Lehmann's bounds on three ¹Σg⁺ levels of two electrons on four charges 3/4 (line, R = 2.5 bohr)

Two electrons move in the continuum around fixed point charges: X(1), X(2), X(3) and X(4) lie on a line in that order, with spacing R, where R = 2.5. In atomic units Ĥ = h₁ + h₂ + 1/r₁₂, with h = −∇²/2 − (3/4)/r_X(1) − (3/4)/r_X(2) − (3/4)/r_X(3) − (3/4)/r_X(4). Energies omit the Coulomb energy among the centres, 3·(9/16)/2.5 + 2·(9/16)/5 + (9/16)/7.5 = 0.975. The point group is D∞h, of whose rotations about the z axis only multiples of 45° are used to sort the states. In the sector ¹Σg⁺ (totally symmetric), the levels are E₀ ≤ E₁ ≤ …, with each multiplet counted once. Enclose the lowest few together.

Energy bounds are rounded outwards (lower ones and ρ down, upper ones up), and certified gaps are rounded up. Heights above E₀ and their percentages come from the printed bounds.

The states of h below −0.217 are counted by the eigenvalues above 1 of its Birman–Schwinger kernel. Expanding that in 1540 Sturmians, with a bound on the rest, shows that eigenvalue number 28 is at most 0.99, so there are only 27: 5×σg + 4×σu + 3×πu + 2×πg + 2×δg + δu + φu. Gaussian orbitals |i⟩ approximate those, and πu + σu + σg + πg more allow for correlation. Bounds on their residuals prove h ≥ Σ eᵢ|i⟩⟨i| − 0.217(1 − P), where P projects on all 33. These are the main ones used below, with their radius about the centre of charge, their mean inverse distance from each kind of centre (which shows where they sit) and their e:

orbital | √⟨r²⟩ | ⟨1/r_X(1)⟩ | ⟨1/r_X(2)⟩ | e
1σg | 2.19 | 0.31 | 0.65 | −1.0756
1σu | 3.15 | 0.42 | 0.49 | −0.9083
2σg | 3.90 | 0.48 | 0.36 | −0.7165
2σu | 4.2 | 0.38 | 0.45 | −0.5431
3σg | 4.7 | 0.21 | 0.28 | −0.4619
4σg | 7.2 | 0.20 | 0.19 | −0.3302

Without repulsion a configuration has its bare energy, the sum of its e. A state with an electron outside P is only known to lie above −1.0756 − 0.217 = −1.2926, a ceiling on every bound from these orbitals. Bazley's projection restores part of the repulsion: by Cauchy–Schwarz, 1/r₁₂ is at least the operator that is (Q r₁₂ Q)⁻¹ on a set Q of configurations and 0 elsewhere, so that replacement lowers every level.

Alone in Q, a configuration is lifted by 1/⟨r₁₂⟩, which is less than its true ⟨1/r₁₂⟩, while the others stay at their bare energies. The lowest few are:

sector | configuration | bare | ⟨r₁₂⟩ | bare + 1/⟨r₁₂⟩ | ⟨1/r₁₂⟩
¹Σg⁺ | (1σg)² | −1.0756 − 1.0756 = −2.1512 | 2.785 | −1.79 | 0.482
¹Σg⁺ | (1σu)² | −0.9083 − 0.9083 = −1.8166 | 3.932 | −1.56 | 0.380
¹Σg⁺ | 1σg 2σg | −1.0756 − 0.7165 = −1.7921 | 3.939 | −1.54 | 0.381
¹Σg⁺ | 1σg 3σg | −1.0756 − 0.4619 = −1.5375 | 4.856 | −1.33 | 0.265
¹Σg⁺ | 1σu 2σu | −0.9083 − 0.5431 = −1.4514 | 4.366 | −1.22 | 0.394
¹Σg⁺ | (2σg)² | −0.7165 − 0.7165 = −1.4330 | 4.803 | −1.22 | 0.339
¹Σg⁺ | 1σg 4σg | −1.0756 − 0.3302 = −1.4058 | 7.047 | −1.26 | 0.195

That projection supplies a ρ ≤ Eₙ. Take the lowest n Ritz functions ψ of K correlated Gaussians, with upper bounds λ and residuals r = (Ĥ − λ)ψ. If their matrix of (Ĥ − x)(Ĥ − ρ) has k negative eigenvalues, then at least k levels lie between x and ρ, so Eₙ₋ₖ > x. That is Lehmann's bound. Even with half its kinetic energy, h is certified to stay above −1.45. So with T the electrons' kinetic energy and any s > 0, Ĥ + c ≥ (T + s)/2 for c = 2.9 + s/2. Dividing the product by Ĥ + c gives a weighted bound, in which (ρ + c)μ takes the place of ‖r‖² when x is near λ, for a certified μ ≥ 2⟨r|(T + s)⁻¹|r⟩. For comparison, "one by one" estimates the gap from applying that to single functions from the top down, each taking as its ρ the better of the result for the level above and Bazley's bound on it.

¹Σg⁺ has 6·7/2 (σg⊗σg) + 5·6/2 (σu⊗σu) + 4·5/2 (πu⊗πu) + 3·4/2 (πg⊗πg) + 2·3/2 (δg⊗δg) + 1·2/2 (δu⊗δu) + 1·2/2 (φu⊗φu) = 57 configurations. With Q made from the lowest orbitals:

orbitals | size of Q | E₀ ≥ | E₁ ≥ | E₂ ≥ | E₃ ≥
1 | 1 | −1.8166 | −1.7922 | −1.7921 | −1.5375
2 | 2 | −1.7942 | −1.7921 | −1.5375 | −1.5223
3 | 4 | −1.7938 | −1.5495 | −1.5375 | −1.4514
5 | 5 | −1.7919 | −1.5484 | −1.5375 | −1.4514
7 | 10 | −1.7896 | −1.5407 | −1.4383 | −1.4058
12 | 15 | −1.7895 | −1.5402 | −1.4364 | −1.4058
18 | 28 | −1.7884 | −1.5376 | −1.4337 | −1.3415
27 | 39 | −1.7880 | −1.5372 | −1.4333 | −1.3248
30 | 48 | −1.7861 | −1.5351 | −1.4327 | −1.3242
33 | 57 | −1.7846 | −1.5334 | −1.4316 | −1.3228

Take n = 3, ρ = −1.323, s = 0.5 and c = 3.15. In brackets is each Ritz value's gap to its weighted lower bound, with both rounded outwards:

K | λ₀ | λ₁ | λ₂ | seconds
12 | −1.768 (0.354) | −1.507 (0.346) | −1.389 (0.340) | 0.9
24 | −1.7757 (0.0246) | −1.516 (0.102) | −1.407 (0.186) | 2.0
48 | −1.7778 (0.0049) | −1.519 (0.017) | −1.412 (0.050) | 4.6
96 | −1.77823 (0.00080) | −1.5206 (0.0024) | −1.4132 (0.0070) | 15
192 | −1.778299 (0.000071) | −1.52069 (0.00022) | −1.41336 (0.00078) | 52
384 | −1.7783055 (0.0000073) | −1.520698 (0.000025) | −1.413373 (0.000071) | 210

At K = 384, the certified gaps compare with the estimates from the matrix's diagonal alone:

level | ‖r‖²/(ρ − λ) | unweighted gap | μ(ρ + c)/(ρ − λ) | weighted gap | one by one
E₀ | 0.00410/0.4553055 ≈ 0.0090 | 0.0091 | 1.79×10⁻⁶·1.827/0.4553055 ≈ 7.2×10⁻⁶ | 0.0000073 | 1.1×10⁻⁵
E₁ | 0.00518/0.197698 ≈ 0.026 | 0.027 | 2.62×10⁻⁶·1.827/0.197698 ≈ 2.4×10⁻⁵ | 0.000025 | 4.2×10⁻⁵
E₂ | 0.00486/0.090373 ≈ 0.054 | 0.054 | 3.48×10⁻⁶·1.827/0.090373 ≈ 7.0×10⁻⁵ | 0.000071 | 7.0×10⁻⁵

level | leading configurations (uncertified) | best enclosure | height above E₀
E₀ | (1σg)² 75%, (1σu)² 12% | [−1.7783128, −1.7783055] | —
E₁ | (1σu)² 41%, 1σg 2σg 23% | [−1.520723, −1.520698] | [0.2575825, 0.2576148] (±0.0063%)
E₂ | 1σg 2σg 48%, (1σu)² 29% | [−1.413444, −1.413373] | [0.3648615, 0.3649398] (±0.011%)